How a potential on C1 polarizes the rest of 4-borylphenol

4-Borylphenol, C₆H₇BO, is the planar ring C(OH)–CH–CH–C(BH₂)–CH–CH, numbered 1 to 6 in that order, with O7 on C1 and B8 on C4. The ring atoms lie on a circle in the yz plane, with z pointing from its centre to C1 and numbers increasing from +z towards +y, and outside bonds are radial (120° angles within substituents, O–H turned towards the next ring atom). It has C1–C2 = 1.41, C2–C3 = 1.39, C3–C4 = 1.42, C4–C5 = 1.42, C5–C6 = 1.39, C6–C1 = 1.40, C1–O7 = 1.34, C4–B8 = 1.54, O–H = 0.97, C–H = 1.09 and B–H = 1.19 Å. Ĥ is the Coulomb Hamiltonian of 8 π electrons (48 more are frozen) in 8 orbitals: π₁² π₂² π₃² π₄² of Hartree–Fock (RHF) in cc-pVDZ, and the 4 virtual π combinations closest to the STO-3G space. Its rounded integrals define a finite-basis problem, not the continuum one. Energies are in Eh, with totals counted from E(RHF) = −330.844 Eh. The Fock levels are π₁ −0.601 (66% on O7), π₂ −0.481 (20% on C4), π₃ −0.347 (28% on C2), π₄ −0.318 (32% on C4), π₅ 0.159 (46% on B8), π₆ 0.237 (28% on C3), π₇ 0.316 (39% on B8) and π₈ 0.476 (24% on C4). Percentages are uncertified weights of orbitals on atoms and, below, of vectors in excitations i → a of the RHF determinant (only the largest are listed).

ψ is the lowest of 1764 ¹A′ states (in Cs), with energy E₀. Let O_b be the number of π electrons on atom b, in Löwdin-orthogonalized projections of the valence STO-3G functions. Adding −εO_a to Ĥ, where a is C1, changes ⟨O_b⟩ by εR_b to first order. Bound R_b, first when b is C3. Bounds are rounded outwards. Widths are taken from the printed bounds; other table entries, intermediate steps and diagnostics use unrounded values.

As an exception, the self-response's ratio to the uncoupled one comes from the printed numbers. Its range is rounded outwards.

R_b = 2⟨f|K⁻¹|g⟩, where K = Ĥ − E₀, and f and g are the parts of O_aψ and O_bψ orthogonal to ψ. An untimed diagonalization, then verified, supplies ψ and the gap in K ⪰ Δ for each symmetry in which f has a part:
symmetry | states | lowest state | Δ | f consists of | ‖f‖ | ‖g‖ | ⟨f, g⟩
¹A′ | 1763 | 42% π₃ → π₅ | 0.231 | 22% π₁ → π₇ and 17% π₁ → π₅ | 0.6236 | 0.6064 | 0.0083

For any x and y, with residuals r = f − Kx and s = g − Ky, J = ⟨f, y⟩ + ⟨x, s⟩ is off by ⟨r|K⁻¹|s⟩. As ‖2K⁻¹ − 1/Δ‖ ≤ 1/Δ, R_b lies in 2J + (⟨r, s⟩ ± ‖r‖‖s‖)/Δ (Barnsley–Robinson). With x = y = 0 this is (0.008278 ± 0.6236×0.6064)/0.231 ≈ [−1.61, 1.68]. Taking x = f/ω, with f's mean excitation energy ω = 0.566, and y likewise, gives 0.0635 + (0.008870 ± 0.1703×0.1582)/0.231 ≈ [−0.02, 0.22]. Later rows make J stationary in larger spaces: the span of O_cψ over all atoms c, or excitations of the determinant. Widths are relative to the uncertified R_b = 0.113.
x and y | dimension | ms | 2J | centre shift | ± | R_b | relative width | R_a
x = y = 0 | 0 | 9 | 0 | 0.036 | 1.637 | [−1.61, 1.68] | 2910% | [0.00, 3.37]
x ∝ f, y ∝ g | 1 | 13 | 0.063 | 0.038 | 0.117 | [−0.02, 0.22] | 212% | [1.37, 1.63]
span of all O_cψ | 7 | 11 | 0.07 | 0.048 | 0.094 | [0.02, 0.22] | 177% | [1.42, 1.62]
singles | 16 | 340 | 0.122 | −0.042 | 0.582 | [−0.51, 0.67] | 1040% | [1.24, 2.42]
up to doubles | 152 | 170 | 0.113 | 0.001 | 0.408 | [−0.30, 0.53] | 735% | [1.34, 2.17]
up to triples | 568 | 39 | 0.1125 | −0.0011 | 0.0313 | [0.080, 0.143] | 56% | [1.487, 1.558]
up to quadruples | 1194 | 81 | 0.1128 | −0.0002 | 0.0094 | [0.103, 0.122] | 17% | [1.494, 1.514]
up to quintuples | 1610 | 130 | 0.112715 | 0.000072 | 0.000196 | [0.11259, 0.11299] | 0.35% | [1.49640, 1.49703]

2J is no bound off the diagonal: it is too high in the row 'singles' and too low in 'x ∝ f, y ∝ g'. The 7 vectors made from the correlated ψ give an interval 4.2 times narrower than the 152 excitations of the determinant.

For all atoms, beside the uncertified sum over uncoupled RHF orbitals:
b | bonds from C1 | ⟨f, g⟩ | uncoupled | x ∝ f, y ∝ g | span of all O_cψ | up to quintuples | first of all the trial spaces to fix the sign
C1 | 0 | 0.3889 | 1.362 | [1.37, 1.63] | [1.42, 1.62] | [1.49640, 1.49703] | x ∝ f, y ∝ g
C2 | 1 | −0.1535 | −0.485 | [−0.74, −0.51] | [−0.72, −0.54] | [−0.61928, −0.61891] | x ∝ f, y ∝ g
C6 | 1 | −0.1552 | −0.492 | [−0.74, −0.51] | [−0.72, −0.54] | [−0.61908, −0.61874] | x ∝ f, y ∝ g
O7 | 1 | −0.0621 | −0.078 | [−0.19, −0.06] | [−0.149, −0.068] | [−0.10409, −0.10351] | x ∝ f, y ∝ g
C3 | 2 | 0.0083 | 0.012 | [−0.02, 0.22] | [0.02, 0.22] | [0.11259, 0.11299] | span of all O_cψ
C5 | 2 | 0.0080 | 0.007 | [−0.02, 0.22] | [0.02, 0.22] | [0.10898, 0.10939] | span of all O_cψ
C4 | 3 | −0.0240 | −0.234 | [−0.34, −0.12] | [−0.35, −0.16] | [−0.24680, −0.24602] | x ∝ f, y ∝ g
B8 | 4 | −0.0103 | −0.093 | [−0.20, −0.03] | [−0.178, −0.086] | [−0.13092, −0.13002] | x ∝ f, y ∝ g

Alternation of the sign with the number of bonds provably fails at B8. By the best bounds on R_a, the self-response is 1.09 to 1.10 times the uncoupled one.